Example 1. Bounds on the energy as H1–C2 minus H1–C5 changes: [HC≡C···H···CN]⁺ with H1 1.06 Å from C2 and 2.35 Å from C5 (singlet), in 6-31G

The reacting complex [HC≡C···H···CN]⁺, with H1 1.06 Å from C2 and 2.35 Å from C5, in a straight line. Its nuclei are fixed at these points, in Å:
H1 0 0 −0.568
C2 0 0 −1.628
C3 0 0 −2.821
H4 0 0 −3.871
C5 0 0 1.782
N 0 0 2.92
We keep 18 electrons in 36 localized RHF/6-31G orbitals, and freeze 8 core electrons. They are 9 filled, 9 empty valence and 18 outer. We vary H1–C2 minus H1–C5, and find the orbitals anew at each point.

At each point H is the Hamiltonian in those orbitals, defined by its integrals rounded to doubles, and E₀ is its lowest singlet energy, in this finite basis and not the continuum. Energies are in millihartree, measured from −168.36530 hartree. Hartree–Fock means the solution that our iterations reach, which need not be the lowest. Bounds are proved, rounding errors included, and other numbers are only computed. The bounds are rounded outwards, and the windows between them come from the printed numbers. A solve can stop short of its optimum, usually by under 0.1 millihartree, so two solves of the same program can differ slightly.

A lower bound L comes from a semidefinite program that writes H − L as a sum of squares, plus terms that vanish at this electron number and spin. The P, Q and G conditions supply the squares O†O in which O is a sum of terms a_p a_q (P), of terms a†_p a†_q (Q), or of terms a†_p a_q and a constant (G). The T2′ condition supplies (C + u)†(C + u) + (C + v)(C + v)†, whose three-body parts cancel. Here C is a sum of cubic terms a†_p a_q a_r, and u and v are sums of single annihilators. The T1 condition supplies C†C + CC† with C a sum of terms a_p a_q a_r. For a singlet, T1 and T2′ each split by the spin of C, into a doublet and a quartet part. The quartet part of T2′ has no u or v, so it is plain T2. The dual program minimizes the energy over one- and two-electron density matrices that give the vanishing terms a zero mean and no allowed square a negative one. No real state need have these relaxed density matrices. A square's mean is a quadratic form in its coefficients, so each condition says that this form's matrix has no negative eigenvalue. To write it, we normal-order the terms with respect to Hartree–Fock, and count distinct products of spin-orbital operators as orthonormal.

In the tables of lower bounds, each row adds its own conditions to P, Q and G. T2′ there means its doublet part. Some rows restrict the index triples pqr of C, but not u and v. Occupied means filled in Hartree–Fock, and outer orbitals are the empty ones beyond the valence shells. Before the bound comes the lowest eigenvalue of the added matrix at the relaxed density matrices of P, Q and G (in the last row, of T1 and the T2 quartet at those of T2′), in thousandths. A negative eigenvalue is a violation, and any above −0.05 is shown as 0.

Upper bounds come from selected-CI trial states of up to about a million determinants. For each state we try two or more choices of orbitals and starting point, suggested by a rough solve with the whole T2′ doublet, and keep the most promising. The number in brackets after each upper bound is the state's second-order perturbation correction, which estimates how far the bound is from the truth, unless the search has missed a lower state. Where a second-order correction has too many terms to sum, we estimate it from a random sample of them. After the rough solve, each solve starts near the trial state's density matrices or from an earlier solution, so a relaxed value that hardly affects the lower bound can stay too close to the trial state's.

To gauge the correlation, we look at some of the strongest pair excitations, which move both electrons of a filled orbital i to an empty one a. Each couples to Hartree–Fock by K = (ia|ia) and lies Δ above it, so mixing in that one alone changes the energy by Δ/2 − √(Δ²/4 + K²). We also test some standard approximations, for the same H, against the bounds, and round them towards the bounds. The Hartree–Fock and coupled-cluster equations have several solutions, and we give the ones that our iterations reach. Our Hartree–Fock solution need not be the lowest, and the approximations' errors depend on it. A leading U means that the method starts from unrestricted Hartree–Fock. Such a method mixes spins, so it may describe a lower state of another spin. We seek an unrestricted Hartree–Fock solution from ten random starts, go on with the most promising, and give it wherever it converges to more than 0.1 below the restricted one. We discard a search that doesn't converge, even if it has already gone far lower.

At −1.29 Å.
Hartree–Fock gives 0.0, and unrestricted −191.4 with ⟨S²⟩ = 1.08.
Pair excitations: πx(C2–C3) → πx*(C2–C3) has K = 146 and Δ = 755, which give −27.2; πx(C5–N) → πx*(C5–N) has K = 153 and Δ = 939, which give −24.3.
Approximations: MP2 −459.8, CCSD −459.9, CCSD(T) −571.1, UMP2 −490.9, UCCSD −558.2, UCCSD(T) −568.1.
The trial state has the natural occupations …, 1.91, 1.04, 0.98, 0.09, …, and gives E₀ ≤ −567.4 (−6.8).
conditions | T2′ triples | lowest eigenvalue | E₀ ≥ | window
P, Q and G alone | 0 | – | −739.4 | 172.0
T1 | – | −39.0 | −697.7 | 130.3
T2 quartet | – | −39.3 | −700.4 | 133.0
T2′ with no outer index | 5832 | −73.6 | −678.0 | 110.6
T2′ with at most one outer index | 23328 | −79.9 | −624.7 | 57.3
T2′ in full | 46656 | −84.1 | −614.7 | 47.3
T2′, T1 and the T2 quartet | – | −31.9 | −606.5 | 39.1
Too high: MP2 by at least 107.6, CCSD by at least 107.5, UMP2 by at least 76.5 and UCCSD by at least 9.2. Between the bounds or within 0.1 of them: CCSD(T) and UCCSD(T).

At −0.67 Å, where the nuclei that differ from the full geometry above are at H1 0 0 −0.538; C5 0 0 1.222; N 0 0 2.359.
Hartree–Fock gives 2.4, and unrestricted −184.0 with ⟨S²⟩ = 1.06.
Pair excitations: py(C2) + py(C3) + py(C5) + py(N) → py(C2) − py(N) has K = 138 and Δ = 628, which give −29.0; πx(C2–C3) → πx*(C2–C3) has K = 147 and Δ = 758, which give −27.5.
Approximations: MP2 −458.4, CCSD −457.4, CCSD(T) −538.0, UMP2 −481.2, UCCSD −502.4, UCCSD(T) −510.4.
The trial state has the natural occupations …, 1.91, 1.04, 0.98, 0.09, …, and gives E₀ ≤ −554.5 (−8.8).
conditions | T2′ triples | lowest eigenvalue | E₀ ≥ | window
P, Q and G alone | 0 | – | −731.3 | 176.8
T1 | – | −40.6 | −688.9 | 134.4
T2 quartet | – | −33.4 | −690.7 | 136.2
T2′ with no outer index | 5832 | −77.4 | −664.6 | 110.1
T2′ with at most one outer index | 23328 | −88.4 | −608.4 | 53.9
T2′ in full | 46656 | −92.3 | −597.8 | 43.3
T2′, T1 and the T2 quartet | – | −28.9 | −591.0 | 36.5
Too high: MP2 by at least 96.1, CCSD by at least 97.1, CCSD(T) by at least 16.5, UMP2 by at least 73.3, UCCSD by at least 52.1 and UCCSD(T) by at least 44.1.

At −0.29 Å, where the nuclei that differ from the full geometry above are at H1 0 0 −0.458; C5 0 0 1.002; N 0 0 2.139.
Hartree–Fock gives 10.1, and unrestricted −167.2 with ⟨S²⟩ = 1.05.
Pair excitations: πx(C5–N) → πx*(C5–N) has K = 158 and Δ = 885, which give −27.4; πx(C2–C3) → πx*(C2–C3) has K = 147 and Δ = 767, which give −27.2.
Approximations: MP2 −443.4, CCSD −444.1, CCSD(T) −519.8, UMP2 −463.8, UCCSD −488.1, UCCSD(T) −496.8.
The trial state has the natural occupations …, 1.91, 1.04, 0.98, 0.09, …, and gives E₀ ≤ −534.0 (−10.5).
conditions | T2′ triples | lowest eigenvalue | E₀ ≥ | window
P, Q and G alone | 0 | – | −721.1 | 187.1
T1 | – | −40.5 | −677.0 | 143.0
T2 quartet | – | −30.2 | −678.0 | 144.0
T2′ with no outer index | 5832 | −81.7 | −648.0 | 114.0
T2′ with at most one outer index | 23328 | −92.2 | −589.2 | 55.2
T2′ in full | 46656 | −95.6 | −577.5 | 43.5
T2′, T1 and the T2 quartet | – | −17.3 | −571.9 | 37.9
Too high: MP2 by at least 90.6, CCSD by at least 89.9, CCSD(T) by at least 14.2, UMP2 by at least 70.2, UCCSD by at least 45.9 and UCCSD(T) by at least 37.2.

At −0.01 Å, where the nuclei that differ from the full geometry above are at H1 0 0 −0.348; C5 0 0 0.942; N 0 0 2.079.
Hartree–Fock gives 5.0, and unrestricted −153.8 with ⟨S²⟩ = 1.03.
Pair excitations: πx(C5–N) → πx*(C5–N) has K = 160 and Δ = 859, which give −28.8; πx(C2–C3) → πx*(C2–C3) has K = 146 and Δ = 782, which give −26.4.
Approximations: MP2 −404.7, CCSD −431.2, CCSD(T) −550.0, UMP2 −447.4, UCCSD −476.4, UCCSD(T) −485.6.
The trial state has the natural occupations …, 1.91, 1.04, 0.98, 0.08, …, and gives E₀ ≤ −516.2 (−12.6).
conditions | T2′ triples | lowest eigenvalue | E₀ ≥ | window
P, Q and G alone | 0 | – | −713.7 | 197.5
T1 | – | −39.7 | −668.2 | 152.0
T2 quartet | – | −35.1 | −668.6 | 152.4
T2′ with no outer index | 5832 | −80.2 | −636.1 | 119.9
T2′ with at most one outer index | 23328 | −90.0 | −575.7 | 59.5
T2′ in full | 46656 | −93.4 | −563.3 | 47.1
T2′, T1 and the T2 quartet | – | −13.4 | −558.8 | 42.6
Too high: MP2 by at least 111.5, CCSD by at least 85.0, UMP2 by at least 68.8, UCCSD by at least 39.8 and UCCSD(T) by at least 30.6. Between the bounds or within 0.1 of them: CCSD(T).

At 0.27 Å, where the nuclei that differ from the full geometry above are at H1 0 0 −0.178; C5 0 0 1.002; N 0 0 2.14.
Hartree–Fock gives −18.8, and unrestricted −149.3 with ⟨S²⟩ = 1.01.
Pair excitations: πx(C5–N) → πx*(C5–N) has K = 161 and Δ = 842, which give −29.7; πx(C2–C3) → πx*(C2–C3) has K = 145 and Δ = 801, which give −25.4.
Approximations: MP2 −372.5, CCSD −424.0, CCSD(T) −724.8, UMP2 −439.2, UCCSD −472.5, UCCSD(T) −482.0.
The trial state has the natural occupations …, 1.91, 1.04, 0.98, 0.08, …, and gives E₀ ≤ −504.9 (−14.3).
conditions | T2′ triples | lowest eigenvalue | E₀ ≥ | window
P, Q and G alone | 0 | – | −710.3 | 205.4
T1 | – | −38.8 | −664.1 | 159.2
T2 quartet | – | −38.9 | −664.6 | 159.7
T2′ with no outer index | 5832 | −75.2 | −631.3 | 126.4
T2′ with at most one outer index | 23328 | −84.0 | −571.0 | 66.1
T2′ in full | 46656 | −87.3 | −558.4 | 53.5
T2′, T1 and the T2 quartet | – | −13.9 | −553.9 | 49.0
Too low: CCSD(T) by at least 170.9. Too high: MP2 by at least 132.4, CCSD by at least 80.9, UMP2 by at least 65.7, UCCSD by at least 32.4 and UCCSD(T) by at least 22.9.

At 0.65 Å, where the nuclei that differ from the full geometry above are at H1 0 0 0.122; C5 0 0 1.222; N 0 0 2.36.
Hartree–Fock gives −52.4, and unrestricted −143.2 with ⟨S²⟩ = 1.28.
Pair excitations: πx(C5–N) → πx*(C5–N) has K = 161 and Δ = 837, which give −29.9; πy(C5–N) → πy*(C5–N) has K = 157 and Δ = 839, which give −28.4.
Approximations: MP2 −374.7, CCSD −408.4, CCSD(T) −425.8, UMP2 −457.4, UCCSD −510.2, UCCSD(T) −525.9.
The trial state has the natural occupations …, 1.91, 1.04, 0.98, 0.08, …, and gives E₀ ≤ −496.1 (−15.9).
conditions | T2′ triples | lowest eigenvalue | E₀ ≥ | window
P, Q and G alone | 0 | – | −710.3 | 214.2
T1 | – | −37.1 | −663.9 | 167.8
T2 quartet | – | −41.6 | −665.6 | 169.5
T2′ with no outer index | 5832 | −67.8 | −634.8 | 138.7
T2′ with at most one outer index | 23328 | −71.9 | −576.5 | 80.4
T2′ in full | 46656 | −75.3 | −564.3 | 68.2
T2′, T1 and the T2 quartet | – | −15.6 | −557.9 | 61.8
Too high: MP2 by at least 121.4, CCSD by at least 87.7, CCSD(T) by at least 70.3 and UMP2 by at least 38.7. Between the bounds or within 0.1 of them: UCCSD and UCCSD(T).

At 1.27 Å, where the nuclei that differ from the full geometry above are at H1 0 0 0.712.
Hartree–Fock gives −74.4, and unrestricted −158.3 with ⟨S²⟩ = 1.19.
Pair excitations: πx(C5–N) → πx*(C5–N) has K = 161 and Δ = 835, which give −30.0; πx(C2–C3) → πx*(C2–C3) has K = 142 and Δ = 829, which give −23.6.
Approximations: MP2 −390.6, CCSD −429.6, CCSD(T) −442.9, UMP2 −473.8, UCCSD −517.2, UCCSD(T) −532.3.
The trial state has the natural occupations …, 1.91, 1.22, 0.78, 0.08, …, and gives E₀ ≤ −495.3 (−12.9).
conditions | T2′ triples | lowest eigenvalue | E₀ ≥ | window
P, Q and G alone | 0 | – | −712.9 | 217.6
T1 | – | −35.8 | −666.0 | 170.7
T2 quartet | – | −41.7 | −670.6 | 175.3
T2′ with no outer index | 5832 | −65.3 | −642.8 | 147.5
T2′ with at most one outer index | 23328 | −68.5 | −587.8 | 92.5
T2′ in full | 46656 | −69.1 | −576.9 | 81.6
T2′, T1 and the T2 quartet | – | −17.7 | −569.3 | 74.0
Too high: MP2 by at least 104.7, CCSD by at least 65.7, CCSD(T) by at least 52.4 and UMP2 by at least 21.5. Between the bounds or within 0.1 of them: UCCSD and UCCSD(T).

The best bounds put the energy relative to −1.29 Å in these intervals.
point | at least | at most
−0.67 Å | −23.6 | 52.0
−0.29 Å | −4.5 | 72.5
−0.01 Å | 8.6 | 90.3
0.27 Å | 13.5 | 101.6
0.65 Å | 9.5 | 110.4
1.27 Å | −1.9 | 111.2
They prove that the lowest of these points is −1.29 Å, −0.67 Å, −0.29 Å or 1.27 Å, but don't decide which.

Example 2. Bounds on the energy as C–H3, C–H4 and C–H5 change: bromomethane, in 6-31G

The definitions and methods carry over from above, with every symbol now referring to this example.

Bromomethane (CH₃Br, SMILES CBr). Its nuclei are fixed at these points, in Å:
C 0 1.518 0
Br 0 −0.419 0
H3 −0.516 1.855 −0.893
H4 −0.516 1.855 0.893
H5 1.032 1.855 0
We keep 14 electrons in 27 localized RHF/6-31G orbitals, and freeze 30 core electrons. They are 7 filled, 4 empty valence and 16 outer. We vary C–H3, C–H4 and C–H5, and find the orbitals anew at each point.

Energies are in millihartree, measured from −2611.64259 hartree.

The charge is the net charge of H3, H4 and H5, from intrinsic atomic orbitals (built on a minimal ANO-RCC basis), with each outer orbital counted on its own atom.

Our Hartree–Fock solution need not be the lowest, and the approximations' errors depend on it.

At 1.09 Å.
Hartree–Fock gives 0.0.
Pair excitations: σ(C–H5) → σ*(C–H5) has K = 157 and Δ = 1711, which give −14.3; σ(C–Br) → σ*(C–Br) has K = 127 and Δ = 1155, which give −13.8.
Approximations: MP2 −133.4, CCSD −155.4, CCSD(T) −158.3.
The trial state has the natural occupations …, 1.97, 1.95, 0.05, 0.02, … and the charge 0.40, and gives E₀ ≤ −158.3 (−0.45).
conditions | T2′ triples | lowest eigenvalue | E₀ ≥ | window | relaxed charge
P, Q and G alone | 0 | – | −200.6 | 42.3 | 0.38
T2 quartet | – | −8.6 | −184.2 | 25.9 | 0.39
T2′ with no outer index | 1331 | −19.5 | −189.6 | 31.3 | 0.39
T2′ with at most one outer index | 7139 | −23.1 | −166.1 | 7.8 | 0.39
T2′ in full | 19683 | −26.0 | −159.7 | 1.4 | 0.40
T2′, T1 and the T2 quartet | – | 0 | −159.7 | 1.4 | 0.40
Too high: MP2 by at least 24.9 and CCSD by at least 2.9. Between the bounds or within 0.1 of them: CCSD(T).

At 1.20 Å, where the nuclei that differ from the full geometry above are at H3 −0.57 1.89 −0.988; H4 −0.57 1.89 0.988; H5 1.141 1.89 0.
Hartree–Fock gives 26.5.
Pair excitations: σ(C–H5) → σ*(C–H5) has K = 159 and Δ = 1446, which give −17.3; σ(C–Br) → σ*(C–Br) has K = 127 and Δ = 1160, which give −13.7.
Approximations: MP2 −114.4, CCSD −138.3, CCSD(T) −141.7.
The trial state has the natural occupations …, 1.96, 1.95, 0.05, 0.03, … and the charge 0.35, and gives E₀ ≤ −141.7 (−0.50).
conditions | T2′ triples | lowest eigenvalue | E₀ ≥ | window | relaxed charge
P, Q and G alone | 0 | – | −186.3 | 44.6 | 0.33
T2 quartet | – | −11.7 | −168.8 | 27.1 | 0.34
T2′ with no outer index | 1331 | −27.5 | −173.2 | 31.5 | 0.34
T2′ with at most one outer index | 7139 | −30.9 | −149.7 | 8.0 | 0.34
T2′ in full | 19683 | −33.5 | −143.3 | 1.6 | 0.34
T2′, T1 and the T2 quartet | – | 0 | −143.3 | 1.6 | 0.34
Too high: MP2 by at least 27.3 and CCSD by at least 3.4. Between the bounds or within 0.1 of them: CCSD(T).

At 1.40 Å, where the nuclei that differ from the full geometry above are at H3 −0.665 1.952 −1.153; H4 −0.665 1.952 1.153; H5 1.331 1.952 0.
Hartree–Fock gives 129.9.
Pair excitations: σ(C–H5) → σ*(C–H5) has K = 160 and Δ = 1095, which give −22.9; σ(C–Br) → σ*(C–Br) has K = 128 and Δ = 1166, which give −13.9.
Approximations: MP2 −24.8, CCSD −53.5, CCSD(T) −58.5.
The trial state has the natural occupations …, 1.94, 1.94, 0.06, 0.05, … and the charge 0.27, and gives E₀ ≤ −58.5 (−0.63).
conditions | T2′ triples | lowest eigenvalue | E₀ ≥ | window | relaxed charge
P, Q and G alone | 0 | – | −108.2 | 49.7 | 0.25
T2 quartet | – | −17.6 | −88.3 | 29.8 | 0.26
T2′ with no outer index | 1331 | −41.7 | −90.6 | 32.1 | 0.26
T2′ with at most one outer index | 7139 | −45.8 | −66.9 | 8.4 | 0.26
T2′ in full | 19683 | −48.1 | −60.6 | 2.1 | 0.27
T2′, T1 and the T2 quartet | – | 0 | −60.6 | 2.1 | 0.27
Too high: MP2 by at least 33.7 and CCSD by at least 5.0. Between the bounds or within 0.1 of them: CCSD(T).

At 1.60 Å, where the nuclei that differ from the full geometry above are at H3 −0.761 2.015 −1.317; H4 −0.761 2.015 1.317; H5 1.521 2.015 0.
Hartree–Fock gives 253.3, and unrestricted 253.0 with ⟨S²⟩ = 0.13.
Pair excitations: σ(C–H3) → σ*(C–H3) has K = 161 and Δ = 849, which give −29.5; σ(C–Br) → σ*(C–Br) has K = 128 and Δ = 1171, which give −13.8.
Approximations: MP2 82.6, CCSD 46.8, CCSD(T) 39.3, UMP2 89.8, UCCSD 47.2, UCCSD(T) 39.7.
The trial state has the natural occupations …, 1.89, 1.89, 0.10, 0.08, … and the charge 0.20, and gives E₀ ≤ 39.2 (−0.90).
conditions | T2′ triples | lowest eigenvalue | E₀ ≥ | window | relaxed charge
P, Q and G alone | 0 | – | −16.7 | 55.9 | 0.17
T2 quartet | – | −23.1 | 5.3 | 33.9 | 0.18
T2′ with no outer index | 1331 | −53.2 | 5.1 | 34.1 | 0.19
T2′ with at most one outer index | 7139 | −58.5 | 29.6 | 9.6 | 0.19
T2′ in full | 19683 | −60.9 | 36.1 | 3.1 | 0.19
T2′, T1 and the T2 quartet | – | −0.1 | 36.1 | 3.1 | 0.19
Too high: MP2 by at least 43.4, CCSD by at least 7.6, CCSD(T) by at least 0.1, UMP2 by at least 50.6, UCCSD by at least 8.0 and UCCSD(T) by at least 0.5.

At 1.85 Å, where the nuclei that differ from the full geometry above are at H3 −0.879 2.092 −1.523; H4 −0.879 2.092 1.523; H5 1.759 2.092 0.
Hartree–Fock gives 398.1, and unrestricted 352.5 with ⟨S²⟩ = 1.64.
Pair excitations: σ(C–H5) → σ*(C–H5) has K = 159 and Δ = 641, which give −37.3; σ(C–H3) → σ*(C–H3) has K = 159 and Δ = 642, which give −37.2.
Approximations: MP2 204.3, CCSD 157.2, CCSD(T) 144.1, UMP2 248.2, UCCSD 161.8, UCCSD(T) 151.9.
The trial state has the natural occupations …, 1.81, 1.80, 0.21, 0.14, … and the charge 0.11, and gives E₀ ≤ 143.3 (−1.4).
conditions | T2′ triples | lowest eigenvalue | E₀ ≥ | window | relaxed charge
P, Q and G alone | 0 | – | 78.4 | 64.9 | 0.09
T2 quartet | – | −28.7 | 101.8 | 41.5 | 0.09
T2′ with no outer index | 1331 | −66.1 | 104.2 | 39.1 | 0.10
T2′ with at most one outer index | 7139 | −72.7 | 130.8 | 12.5 | 0.11
T2′ in full | 19683 | −75.0 | 137.9 | 5.4 | 0.11
T2′, T1 and the T2 quartet | – | −0.2 | 137.9 | 5.4 | 0.11
Too high: MP2 by at least 61.0, CCSD by at least 13.9, CCSD(T) by at least 0.8, UMP2 by at least 104.9, UCCSD by at least 18.5 and UCCSD(T) by at least 8.6.

At 2.20 Å, where the nuclei that differ from the full geometry above are at H3 −1.046 2.2 −1.811; H4 −1.046 2.2 1.811; H5 2.092 2.2 0.
Hartree–Fock gives 561.3, and unrestricted 392.7 with ⟨S²⟩ = 2.03.
Pair excitations: σ(H4–C–H5) → σ*(C–H4) has K = 131 and Δ = 379, which give −40.9; σ(C–Br) → σ*(C–Br) has K = 126 and Δ = 1077, which give −14.5.
Approximations: MP2 332.1, CCSD 268.2, CCSD(T) 239.1, UMP2 300.5, UCCSD 258.2, UCCSD(T) 248.2.
The trial state has the natural occupations …, 1.56, 1.56, 0.53, 0.25, … and the charge 0.02, and gives E₀ ≤ 235.0 (−2.7).
conditions | T2′ triples | lowest eigenvalue | E₀ ≥ | window | relaxed charge
P, Q and G alone | 0 | – | 160.2 | 74.8 | 0.00
T2 quartet | – | −41.3 | 182.5 | 52.5 | 0.00
T2′ with no outer index | 1331 | −93.0 | 186.9 | 48.1 | 0.00
T2′ with at most one outer index | 7139 | −101.1 | 215.8 | 19.2 | 0.01
T2′ in full | 19683 | −103.7 | 224.5 | 10.5 | 0.01
T2′, T1 and the T2 quartet | – | −2.7 | 225.0 | 10.0 | 0.01
Too high: MP2 by at least 97.1, CCSD by at least 33.2, CCSD(T) by at least 4.1, UMP2 by at least 65.5, UCCSD by at least 23.2 and UCCSD(T) by at least 13.2.

The best bounds put the energy relative to 1.09 Å in these intervals.
point | at least | at most
1.20 Å | 15.0 | 18.0
1.40 Å | 97.7 | 101.2
1.60 Å | 194.4 | 198.9
1.85 Å | 296.2 | 303.0
2.20 Å | 383.3 | 394.7
They prove that 1.09 Å is the lowest of these points.